6 repelling beads joined by 10 springs

Classical beads a to f move in a plane. Each of the springs ab, ac, ad, bc, be, bf, cd, de, df, ef has the energy r²/2, and each of the 15 pairs of beads adds 1/r³, r being their distance. Springs can cross. Enclose the lowest energy E₀.

Bounds are rounded outwards (lower ones down, upper ones up), the best c down, and energies in other dimensions up. Unless stated otherwise, gaps come from the printed bounds.

For any w > 0, 1/r³ ≥ m(w) − wr²/2 with m = (5/2)(w/3)^(3/5), and equality at w = 3/r⁵. Giving each pair a weight w leaves Σ m(w) plus a quadratic form in the positions, with the matrix Ω = L − L(w), where L is the springs' graph Laplacian and L(w) that of the weights. So Ω ⪰ 0 proves E₀ ≥ Σ m(w).

Equal weights. The degrees are 3, 4, 3, 4, 3, 3, and det(λ − L) = λ(λ − 2)(λ − 4)³(λ − 6). Its lowest nonzero root, 2, must cover the eigenvalue 6w of L(w), so w = 0.3333 (rounded down) and E₀ ≥ 10.03.

Paths. There are 10, 5 pairs at graph distances D = 1, 2. Try w = c/D⁵. By Cauchy–Schwarz a pair's r² is at most D times the sum of r² along a shortest path, so it loads each spring there by c/D⁴, shared equally among such paths. The loads, divided by c, are
ab ad bc be bf cd de df: 1 + (5/4)/16 = 1.0781
ac ef: 1
Loads up to 1 keep Ω ⪰ 0, so c ≈ 0.928. The unrounded c gives m ≈ 1.2361, 0.1545 and E₀ ≥ 13.13. Testing Ω directly allows c = 0.9411, for 13.24.

Free weights. E is convex in the Gram matrix of the beads, so its minimum in 5 dimensions is easy to find, and its unrounded distances give the best w, here rounded down.
pairs | D | r | w | m | r in 2D
ab ad bc be bf cd de df | 1 | 1.305 | 0.793 | 1.1252 | 1.14–1.61
ac ef | 1 | 1.222 | 1.1 | 1.3693 | 1.12
ae af ce cf | 2 | 1.962 | 0.103 | 0.3307 | 2.28–2.54
bd | 2 | 1.487 | 0.412 | 0.7596 | 1.17
Ω has the diagonal 0.108, 0.416, 0.108, 0.416, 0.108, 0.108, and exact elimination finds only the positive pivots 0.108, 0.02, 0.003, 0.004, 0.004. So E₀ ≥ 13.82. Weights of 14 digits (<0.01 s) give 13.83, and with the best of 150 descents in 2D,
13.83 ≤ E₀ ≤ 15.07.

Relative to the upper bound, the gap is 33% with equal weights, 13% with paths, 12% with the best c and 8.2% with free weights. The relaxed optimum spans 4 dimensions (numerically), with Σx² = 3.10, 1.11, 0.746, 0.746 along its principal axes. The trial has Σx² = 5.18, 1.93. Of the gap, from unrounded values, under 0.1% is the quadratic form Ω, and the tangents lose over 99.9%, led by the rows of ab (68.6%), ae (13.5%) and bd (12.4%). The best energies found in 1D (22.84) and in 3D (13.87) obey the same bound.